Matching powers in a factorization for a sextic potential in three dimensions

(a) A particle in three dimensions has H = −∇² + V with V = r⁶/4 − r⁴ − r²/2 (ħ²/2m = 1). E₀ is its lowest energy. Choose the factorization so as to cancel as much of V as possible. Does it give E₀ exactly?
(b) A particle in three dimensions has H = −∇² + V with V = r⁶/4 − r⁴ − 3r²/2 (ħ²/2m = 1). E₀ is its lowest energy with angular momentum ℓ = 1. The rest is as in (a).
(c) A particle in three dimensions has H = −∇² + V with V = r⁶/4 − r⁴ − 5r²/2 (ħ²/2m = 1). E₀ is its lowest energy with angular momentum ℓ = 2. The rest is as in (a).

Bounds are rounded outwards (lower ones down, upper ones up). Gaps and percentages come from the rounded numbers as printed.

(a) The ground state has no node, so work among radial states. Here ∇²ψ = ψ″ + 2ψ′/r, with weight r².

For real W(r), integrating ‖ψ′ + Wψ‖² by parts gives H = A†A + U, with A = d/dr + W and U = V + div W − W², where div W = W′ + 2W/r (it is enough to treat ψ that vanish near r = 0). As A†A ≥ 0, E₀ ≥ inf U, and a number lies under U if the difference can be written with no negative term. Take W = ar³ + br, and cancel the coefficients in U of
  r⁶: 1/4 − a² = 0, take a = 1/2
  r⁴: −2ab − 1 = −b − 1 = 0, so b = −1

With W = r³/2 − r,
  div W = 5r²/2 − 3 and W² = r⁶/4 − r⁴ + r²
  U = r² − 3
  U + 3 = r² ≥ 0
so E₀ ≥ −3, though not with equality, as U isn't constant.

It pays to cancel less. For W = r³/4,
  div W = 5r²/4 and W² = r⁶/16
  U = 3r⁶/16 − r⁴ + 3r²/4
  U + 9/5 = 3r⁶/16 − r⁴ + 3r²/4 + 9/5 = (r² − 3)²(3r²/16 + 3/64) + (5/64)(r² − 21/5)² ≥ 0
so E₀ ≥ −9/5 = −1.8.

Upper bound. The mean energy of any trial state is at least E₀. The state ψ = e^(−ar²/2) has ⟨rⁿ⁺²⟩/⟨rⁿ⟩ = (n + 3)/(2a), and kinetic energy 3a/2. So ⟨H⟩ = 3a/2 + 105/(32a³) − 15/(4a²) − 3/(4a), which has a minimum near a = 1.01, and a = 1 gives E₀ ≤ 3/2 + 105/32 − 15/4 − 3/4 = 9/32 < 0.29.

A more flexible state does better. Take ψ = (1 + 2r²)φ with φ = e^(−3r²/4), so that ψ′/φ = 5r/2 − 3r³. Averaging over the normalized φ², ⟨rⁿ⁺²⟩/⟨rⁿ⟩ = (n + 3)/3, so ⟨r²⟩ = 1, ⟨r⁴⟩ = 5/3, ⟨r⁶⟩ = 35/9, ⟨r⁸⟩ = 35/3 and ⟨r¹⁰⟩ = 385/9. Then
  norm = ⟨4r⁴ + 4r² + 1⟩ = 20/3 + 4 + 1 = 35/3
  kinetic = ⟨9r⁶ − 15r⁴ + 25r²/4⟩ = 35 − 25 + 25/4 = 65/4
  potential = ⟨r¹⁰ − 3r⁸ − 23r⁶/4 − 3r⁴ − r²/2⟩ = 385/9 − 35 − 805/36 − 5 − 1/2 = −241/12
and E₀ ≤ (65/4 − 241/12)/(35/3) = −23/70 < −0.32.

So −1.80 ≤ E₀ ≤ −0.32, a gap of 47% of the zero-point energy (3.14). Numerically (uncertified) E₀ ≈ −0.626. On the same scale the lower bounds −3.00 and −1.80 miss it by 76% and 37%, and the upper bounds 0.29 and −0.32 by 29% and 9.7%.

(b) Writing ψ = rYf(r), with Y a spherical harmonic, makes f a radial function in 5 dimensions, with ∇²f = f″ + 4f′/r and weight r⁴.

For real W(r), integrating ‖f′ + Wf‖² by parts gives H = A†A + U, with A = d/dr + W and U = V + div W − W², where div W = W′ + 4W/r (it is enough to treat f that vanish near r = 0). Take W = ar³ + br, and cancel the coefficients in U of
  r⁶: 1/4 − a² = 0, take a = 1/2
  r⁴: −2ab − 1 = −b − 1 = 0, so b = −1

With W = r³/2 − r,
  div W = 7r²/2 − 5 and W² = r⁶/4 − r⁴ + r²
  U = r² − 5
  U + 5 = r² ≥ 0
so E₀ ≥ −5, though not with equality, as U isn't constant.

It pays to cancel less. For W = r³/4,
  div W = 7r²/4 and W² = r⁶/16
  U = 3r⁶/16 − r⁴ + r²/4
  U + 27/8 = 3r⁶/16 − r⁴ + r²/4 + 27/8 = (3/16)r²(r² − 10/3)² + (1/4)(r² − 11/3)² + 1/72 ≥ 0
so E₀ ≥ −27/8 > −3.38.

Upper bound. Take f = φ = r³ e^(−r²), so that f′/φ = 3/r − 2r. Averaging over the normalized φ², ⟨rⁿ⁺²⟩/⟨rⁿ⟩ = (n + 11)/4, so ⟨1/r²⟩ = 4/9, ⟨r²⟩ = 11/4, ⟨r⁴⟩ = 143/16 and ⟨r⁶⟩ = 2145/64. Then
  kinetic = ⟨4r² − 12 + 9/r²⟩ = 11 − 12 + 4 = 3
  potential = ⟨r⁶/4 − r⁴ − 3r²/2⟩ = 2145/256 − 143/16 − 33/8 = −1199/256
and E₀ ≤ 3 − 1199/256 = −431/256 < −1.68.

So −3.38 ≤ E₀ ≤ −1.68, a gap of 35% of the height above the bottom of the well (4.85). Numerically (uncertified) E₀ ≈ −2.006. On the same scale the lower bounds −5.00 and −3.38 miss it by 62% and 28%, and the upper by 6.7%.

(c) Writing ψ = r²Yf(r), with Y a spherical harmonic, makes f a radial function in 7 dimensions, with ∇²f = f″ + 6f′/r and weight r⁶.

For real W(r), integrating ‖f′ + Wf‖² by parts gives H = A†A + U, with A = d/dr + W and U = V + div W − W², where div W = W′ + 6W/r (it is enough to treat f that vanish near r = 0). Take W = ar³ + br, and cancel the coefficients in U of
  r⁶: 1/4 − a² = 0, take a = 1/2
  r⁴: −2ab − 1 = −b − 1 = 0, so b = −1

With W = r³/2 − r,
  div W = 9r²/2 − 7 and W² = r⁶/4 − r⁴ + r²
  U = r² − 7
  U + 7 = r² ≥ 0
so E₀ ≥ −7, though not with equality, as U isn't constant.

It pays to cancel less. For W = r³/4,
  div W = 9r²/4 and W² = r⁶/16
  U = 3r⁶/16 − r⁴ − r²/4
  U + 41/8 = 3r⁶/16 − r⁴ − r²/4 + 41/8 = (r² − 11/3)²(3r²/16 + 23/64) + (1/64)(r² − 13/3)² ≥ 0
so E₀ ≥ −41/8 > −5.13.

Upper bound. Take f = φ = r⁷ e^(−3r²/2), so that f′/φ = 7/r − 3r. Averaging over the normalized φ², ⟨rⁿ⁺²⟩/⟨rⁿ⟩ = (n + 21)/6, so ⟨1/r²⟩ = 6/19, ⟨r²⟩ = 7/2, ⟨r⁴⟩ = 161/12 and ⟨r⁶⟩ = 4025/72. Then
  kinetic = ⟨9r² − 42 + 49/r²⟩ = 63/2 − 42 + 294/19 = 189/38
  potential = ⟨r⁶/4 − r⁴ − 5r²/2⟩ = 4025/288 − 161/12 − 35/4 = −2359/288
and E₀ ≤ 189/38 − 2359/288 = −17605/5472 < −3.21.

So −5.13 ≤ E₀ ≤ −3.21, a gap of 28% of the height above the bottom of the well (6.75). Numerically (uncertified) E₀ ≈ −3.542. On the same scale the lower bounds −7.00 and −5.13 miss it by 51% and 24%, and the upper by 4.9%.